Lattice gas on the layered tetragonal lattice, with V₁, V₂, V₄ and W

The infinite layered tetragonal lattice consists of the integer points (x, y, z), with metric R² = 2x² + 2y² + 3z². Each site has an occupation n = 0 or 1, and H = Σ V nᵢnⱼ + Σ W nᵢnⱼnₖ, counting each pair once, with couplings labelled by symmetry class. W acts on every image of the right triangle (0,0,0), (1,0,0), (0,1,0) (4 per site).

class | R² | example | pairs per site
1 | 2 | (0,0,0) to (1,0,0) | 2
2 | 3 | (0,0,0) to (0,0,1) | 1
4 | 5 | (0,0,0) to (1,0,1) | 4

Bound the least energy per site E₀ at each density θ from 0 to 1, for (V₁, V₂, V₄, W) = (3, 2, 1, −1), (10, 5, 10, −4), (4, 2, 1, 2), (10, −5, 2, 2) and (3, 1, −1, 1).

With spatial averages θ = ⟨n⟩, P = ⟨nᵢnⱼ⟩ and T = ⟨nᵢnⱼnₖ⟩, the energy per site is E = 2V₁P₁ + V₂P₂ + 4V₄P₄ + 4WT. An inequality that holds in every state of a small cluster can be averaged over all the cluster's symmetry images. That makes it a linear constraint on these moments in any configuration, periodic or not. Below, a, b, c, … are the values on a cluster's sites, in order, and brackets give the classes of their pairs. Coexisting domains of two structures attain the chord between their points (θ, E). Kanamori's method proves a chord to be E₀ by writing E minus the chord as a sum of nonnegative terms.

For (3, 2, 1, −1), E = 6P₁ + 2P₂ + 4P₄ − 4T. A search of periodic cells suggests these structures, with moments (θ, P₁, P₂, P₄, T):
I: the empty lattice; (0, 0, 0, 0, 0); E = 0
II: particles only where 2x + 2y + z ≡ 0 mod 4 (4-site cell, space group I4/mmm); (1/4, 0, 0, 0, 0); E = 0
III: particles only where x + y ≡ 0 mod 2 (2-site cell, space group P4/mmm); (1/2, 0, 1/2, 0, 0); E = 1
IV: vacancies only where 2x + 2y + z ≡ 0 mod 4 (4-site cell, space group I4/mmm); (3/4, 1/2, 1/2, 1/2, 1/2); E = 4
V: the full lattice; (1, 1, 1, 1, 1); E = 8

On the right triangle a (0,0,0), b (1,0,0), c (0,1,0) [ab, ac in class 1; abc in T], ⟨ab(1−c) + ac(1−b)⟩ = 2P₁ − 2T, so L₁ = P₁ − T ≥ 0.
Chord I–II is exact, as E = 4L₁ + 2P₁ + 2P₂ + 4P₄ ≥ 0.
On the rectangle a (0,0,0), b (1,0,0), c (0,0,1), d (1,0,1) [ab, cd in class 1; ac, bd in 2; ad, bc in 4], the integer N = a+b+c+d has ⟨N⟩ = 4θ and ⟨N²⟩ = 4θ + 4P₁ + 4P₂ + 4P₄, so (N−1)(N−2) ≥ 0 gives L₂ = 1 − 4θ + 2P₁ + 2P₂ + 2P₄ ≥ 0.
Chord II–III is exact, as E − (4θ − 1) = 4L₁ + L₂ + 2P₄ ≥ 0.
On (0,0,0), (1,0,1) [in class 4], L₃ = ⟨(1−a)(1−b)⟩ = 1 − 2θ + P₄ ≥ 0.
On the sites of L₂, N = a+b+c+d has ⟨N⟩ = 4θ and ⟨N²⟩ = 4θ + 4P₁ + 4P₂ + 4P₄, so (N−2)(N−3) ≥ 0 gives L₄ = 3 − 8θ + 2P₁ + 2P₂ + 2P₄ ≥ 0.
Chord III–IV is exact, as E − (12θ − 5) = 4L₁ + 2L₃ + L₄ ≥ 0.
On (0,0,0), (0,0,1) [in class 2], L₅ = ⟨(1−a)(1−b)⟩ = 1 − 2θ + P₂ ≥ 0.
On (0,0,0), (1,0,0) [in class 1], L₆ = ⟨(1−a)(1−b)⟩ = 1 − 2θ + P₁ ≥ 0.
Chord IV–V is exact, as E − (16θ − 8) = 4L₁ + 4L₃ + 2L₅ + 2L₆ ≥ 0.

So at chemical potential μ the ground state has θ = 1/4 for 0 < μ < 4, θ = 1/2 for 4 < μ < 12 and θ = 3/4 for 12 < μ < 16. A linear program at fixed θ also bounds E₀, starting from the range that the one-site moment leaves each term alone (Fréchet's inequalities). The table gives its bound at the θ of II, III and IV as larger clusters are admitted, and the worst gap there, relative to the 3/2 by which III beats a random arrangement with the same θ, which has E = 5/2.

θ | 1/4 | 1/2 | 3/4 | gap
each term alone (Fréchet) | −1 | −2 | 3 | 200%
plus L on ≤ 3 sites | 0 | 0 | 4 | 67%
plus L on ≤ 4 sites | 0 | 1 | 4 | 0

For (10, 5, 10, −4), E = 20P₁ + 5P₂ + 40P₄ − 16T. The candidates are:
I: θ = 0, E = 0
II: θ = 1/4, E = 0
VI: particles only where z ≡ 0 mod 2 (2-site cell, space group P4/mmm); (1/2, 1/2, 0, 0, 1/2); E = 2
IV: θ = 3/4, E = 49/2
V: θ = 1, E = 49

Chord I–II is exact, as E = 16L₁ + 4P₁ + 5P₂ + 40P₄ ≥ 0.
Chord II–VI is exact, as E − (8θ − 2) = 16L₁ + 2L₂ + P₂ + 36P₄ ≥ 0.
Chord VI–IV is exact, as E − (90θ − 43) = 16L₁ + 36L₃ + 2L₄ + L₅ ≥ 0.
Chord IV–V is exact, as E − (98θ − 49) = 16L₁ + 40L₃ + 5L₅ + 4L₆ ≥ 0.
So θ = 1/4 for 0 < μ < 8, θ = 1/2 for 8 < μ < 90 and θ = 3/4 for 90 < μ < 98. At θ = 1/2 the linear program's bound, with Fréchet's inequalities always kept, drops from 2 to −11/2 without L₁. No other single L matters there.

For (4, 2, 1, 2), E = 8P₁ + 2P₂ + 4P₄ + 8T. The candidates are:
I: θ = 0, E = 0
II: θ = 1/4, E = 0
III: θ = 1/2, E = 1
VII: vacancies only at (0,0,0), with periods (1,1,1), (1,−1,1), (−1,1,1) (4-site cell, space group I4/mmm); (3/4, 1/2, 1/2, 1/2, 1/4); E = 9
V: θ = 1, E = 22

Chord I–II is exact, as E = 8P₁ + 2P₂ + 4P₄ + 8T ≥ 0.
Chord II–III is exact, as E − (4θ − 1) = L₂ + 6P₁ + 2P₄ + 8T ≥ 0.
On the square a (0,0,0), b (1,0,0), c (0,1,0), d (1,1,0), add these lines, whose means follow the arrows:
  −(a + b + c + d) → −4θ
  abc + abd + acd + bcd → 4T
Over 2⁴ states the least sum is −2, so L₇ = 1 − 2θ + 2T ≥ 0.
Chord III–VII is exact, as E − (32θ − 15) = 2L₃ + L₄ + 6L₆ + 4L₇ ≥ 0.
On the sites of L₁, L₈ = ⟨a(1−b)(1−c)⟩ = θ − 2P₁ + T ≥ 0.
Chord VII–V is exact, as E − (52θ − 30) = 4L₃ + 2L₅ + 24L₆ + 8L₈ ≥ 0.
So θ = 1/4 for 0 < μ < 4, θ = 1/2 for 4 < μ < 32 and θ = 3/4 for 32 < μ < 52.

For (10, −5, 2, 2), E = 20P₁ − 5P₂ + 8P₄ + 8T. The candidates are:
I: θ = 0, E = 0
III: θ = 1/2, E = −5/2
VIII: vacancies only at (0,0,0), with periods (0,0,1), (2,0,0), (0,2,0) (4-site cell, space group P4/mmm); (3/4, 1/2, 3/4, 1/2, 1/4); E = 49/4
V: θ = 1, E = 31

On the sites of L₅, L₉ = ⟨b(1−a)⟩ = θ − P₂ ≥ 0.
Chord I–III is exact, as E + 5θ = 5L₉ + 20P₁ + 8P₄ + 8T ≥ 0.
Chord III–VIII is exact, as E − (59θ − 32) = 8L₃ + 20L₆ + 4L₇ + 5L₉ ≥ 0.
Chord VIII–V is exact, as E − (75θ − 44) = 8L₃ + 36L₆ + 8L₈ + 5L₉ ≥ 0.
So θ = 1/2 for −5 < μ < 59 and θ = 3/4 for 59 < μ < 75.

For (3, 1, −1, 1), E = 6P₁ + P₂ − 4P₄ + 4T. The candidates are:
I: θ = 0, E = 0
IX: particles only where x + y + z ≡ 0 mod 2 (2-site cell, space group I4/mmm); (1/2, 0, 0, 1/2, 0); E = −2
X: vacancies only at (0,0,0), with periods (1,0,1), (1,0,−1), (0,2,0) (4-site cell, space group Cmmm); (3/4, 1/2, 1/2, 5/8, 1/4); E = 2
V: θ = 1, E = 7

On the tetrahedron a (0,0,0), b (1,0,0), c (0,1,0), d (0,0,1) [ad in 2; bd, cd in 4; abc in T], L₁₀ = ⟨abc(1−d) + ad(1−b)(1−c) + d(1−a)(1−c) + d(1−a)(1−b)⟩ = 2θ − P₂ − 2P₄ + T ≥ 0.
Chord I–IX is exact, as E + 4θ = 2L₁₀ + 6P₁ + 3P₂ + 2T ≥ 0.
Chord IX–X is exact, as E − (16θ − 10) = 3L₅ + 6L₆ + L₇ + 2L₁₀ ≥ 0.
Chord X–V is exact, as E − (20θ − 13) = 3L₅ + 10L₆ + 2L₈ + 2L₁₀ ≥ 0.
So θ = 1/2 for −4 < μ < 16 and θ = 3/4 for 16 < μ < 20.

The searches whose results were kept took 0.8 s.